One biased qubit and three modes with tilted and quadrature coupling

With Pauli matrices X, Y, Z and untruncated oscillators a, b and c, in units of a's quantum,
H = 0.1X + 0.5Z + a†a + b†b + 1.5c†c + (0.5X + 0.25Z)(a + a†) + [0.4iYb† + h.c.] + [0.6iYc† + h.c.].
Bound the ground energy E from below, by sums of squares and by constraints on the ground state's moments.

Bounds are rounded outwards (lower ones down, upper ones up). Gaps and percentages come from the printed numbers, unless stated otherwise.

H is real. A Ritz state with up to 8 quanta gives E ≤ −0.93350979, which is S ≈ 0.424 below the uncoupled level at −0.510. Dropping the squares A†A with A = 0.5X + 0.25Z + a, A†A with A = 0.4iY + b and 1.5A†A with A = 0.4iY + c leaves −0.7125 + 0.1X + 0.5Z, so E ≥ −1.2225, a gap of 0.68 S.

Any other squares A†A may be dropped too, if what remains acts on the qubit alone. Letting A combine a, a†, b, b†, c, c† and qubit operators of the same symmetry gives −1.0158, closing 72% of that gap. Further terms in A, the best pair first, with the runners-up in brackets:
Za and Za†: −0.9650, 89% closed (in their place, the pair with Zc would reach about −0.9769 and that with Xa −0.9781).
iYa and iYa†: −0.9561, 92% closed (in their place, the pair with Xa would reach about −0.9561 and that with Zc −0.9594).
Zc and Zc†: −0.9472, 95% closed (in their place, the pair with Xa would reach about −0.9483 and that with Zb −0.9495).
Zb and Zb†: −0.9395, 98% closed (in their place, the pair with Xa would reach about −0.9413 and that with Xc −0.9443).
Xa and Xa†: −0.9369, 99% closed (in their place, the pair with Xc would reach about −0.9390 and that with Xb −0.9392).

Pruned and rounded, such a certificate is H = R + Σ Qᵢⱼvᵢ†vⱼ, with Q positive semidefinite and given by its lower triangle:
v = (1, X, iY, Z, b, b†, c, c†, Za, Za†),
Q = [0.065; −0.017, 0.175; 0.106, −0.256, 0.6; −0.006, −0.056, 0.067, 0.021; 0.019, −0.07, 0.299, 0.02, 0.966; −0.019, 0.07, −0.101, −0.02, 0, 0.034; 0.026, −0.082, 0.473, 0.023, −0.039, 0.008, 1.453; −0.026, 0.082, −0.127, −0.023, −0.008, 0.039, 0, 0.047; 0.248, −0.066, 0.379, −0.022, 0.021, −0.079, 0.026, −0.104, 0.966; 0.002, −0.066, 0.121, 0.022, 0.079, −0.021, 0.104, −0.026, 0, 0.034].
Expanding reproduces H's terms with oscillators, for example:
Xa: 0.379 + 0.121 = 0.5
Za: 0.248 + 0.002 = 0.25
iYb: −0.299 − 0.101 = −0.4
iYc: −0.473 − 0.127 = −0.6
a†a: 0.966 + 0.034 = 1
b†b: 0.966 + 0.034 = 1
c†c: 1.453 + 0.047 = 1.5
a: −0.022 + 0.022 = 0
b: 0.019 − 0.019 = 0
c: 0.026 − 0.026 = 0
What remains is R = −0.976, so E ≥ −0.976. This short version closes 85% of the first gap.

Allowing every A that is linear in the oscillators is the same as minimizing ⟨H⟩ over moments of degree 2 with all ⟨A†A⟩ ≥ 0, and gives −0.9362. An eigenstate also has ⟨[H, O]⟩ = 0, which that optimum violates. Of the most violated cases, these four gain most, with shares from unrounded bounds:
[H, iYc] = 0.6 + Xc − 1.5iYc − 0.2Zc + 0.5(Xac + Xa†c) − Zac − Za†c has the mean −0.012. Imposed alone, it closes 1.7% of what is left.
[H, Za] = −0.25 − 0.5iY − 0.2iYa − Za − i(Ya² + Ya†a) + 0.8(Xab − Xb†a) + 1.2(Xac − Xc†a) has the mean 0.0079. Imposed alone, it closes under 1% of what is left.
[H, iYb] = 0.4 + Xb − iYb − 0.2Zb + 0.5(Xab + Xa†b) − Zab − Za†b has the mean −0.0064. Imposed alone, it closes under 1% of what is left.
[H, Xb] = 0.4Z − Xb + iYb + 0.5i(Yab + Ya†b) − 0.8(Zb² − Zb†b) − 1.2(Zbc − Zc†b) has the mean −0.0079. Imposed alone, it closes under 1% of what is left.
A ground state has ⟨O†[H, O]⟩ ≥ 0 as well, since O cannot lower its energy. The cases that limit the fourth moments are
O = a²: ⟨Xa†²a + 0.5Za†²a + 2a†²a²⟩ ≤ 0.
O = ab: ⟨0.4iYa†b†a + 0.5Xa†b†b + 0.25Za†b†b + 2a†b†ab⟩ ≤ 0.
O = ac: ⟨0.6iYa†c†a + 0.5Xa†c†c + 0.25Za†c†c + 2.5a†c†ac⟩ ≤ 0.
O = b²: ⟨0.8iYb†²b + 2b†²b²⟩ ≤ 0.
O = bc: ⟨0.6iYb†c†b + 0.4iYb†c†c + 2.5b†c†bc⟩ ≤ 0.
O = c²: ⟨1.2iYc†²c + 3c†²c²⟩ ≤ 0.

In the table O runs over the products whose commutator fits the degree, and ⟨Oᵢ†[H, Oⱼ]⟩ is a positive matrix.
constraints | moments | lower bound | gap/S | time
degree 2: squares | 59 | −0.9362 | 0.0063 | 10 ms
and [H, O] | 59 | −0.9353 | 0.0042 | 10 ms
and O†[H, O] | 59 | −0.9353 | 0.0042 | 20 ms
degree 4: squares alone | 429 | −0.9362 | 0.0063 | 0.3 s
and O†[H, O] for O = a², ab, ac, b², bc, c² | 429 | −0.933542 | 7.6e-5 | 0.2 s
and [H, O] | 429 | −0.933525 | 3.6e-5 | 0.3 s
and O†[H, O] | 429 | −0.93350981 | 4.7e-8 | 0.6 s
Squares of degree 4 alone gain nothing, as their quartic terms cannot cancel. The solver's residuals are bounded with the ground state's ‖aᵏψ‖ ≤ 0.75ᵏ, ‖bᵏψ‖ ≤ 0.4ᵏ and ‖cᵏψ‖ ≤ 0.4ᵏ, which follow from taking those powers for O. Maximizing ⟨H⟩ under the last row's constraints gives E ≤ −0.9335096 with no trial state.

With ⟨H⟩ held below the Ritz bound, the sixth row encloses these moments of the equal mixture of ground states:
moment | first row's optimum (uncertified) | proved
⟨X⟩ | −0.366 | [−0.3689, −0.3687]
⟨Z⟩ | −0.720 | [−0.7256, −0.7255]
⟨Xa⟩ | −0.285 | [−0.2813, −0.2811]
⟨Za⟩ | −0.253 | [−0.2526, −0.2524]
⟨iYb⟩ | 0.193 | [0.1878, 0.1879]
⟨iYc⟩ | 0.227 | [0.2223, 0.2224]
⟨a²⟩ | 0.206 | [0.2037, 0.2038]
⟨a†a⟩ | 0.169 | [0.1667, 0.1669]
⟨b†b⟩ | 0.044 | [0.0410, 0.0411]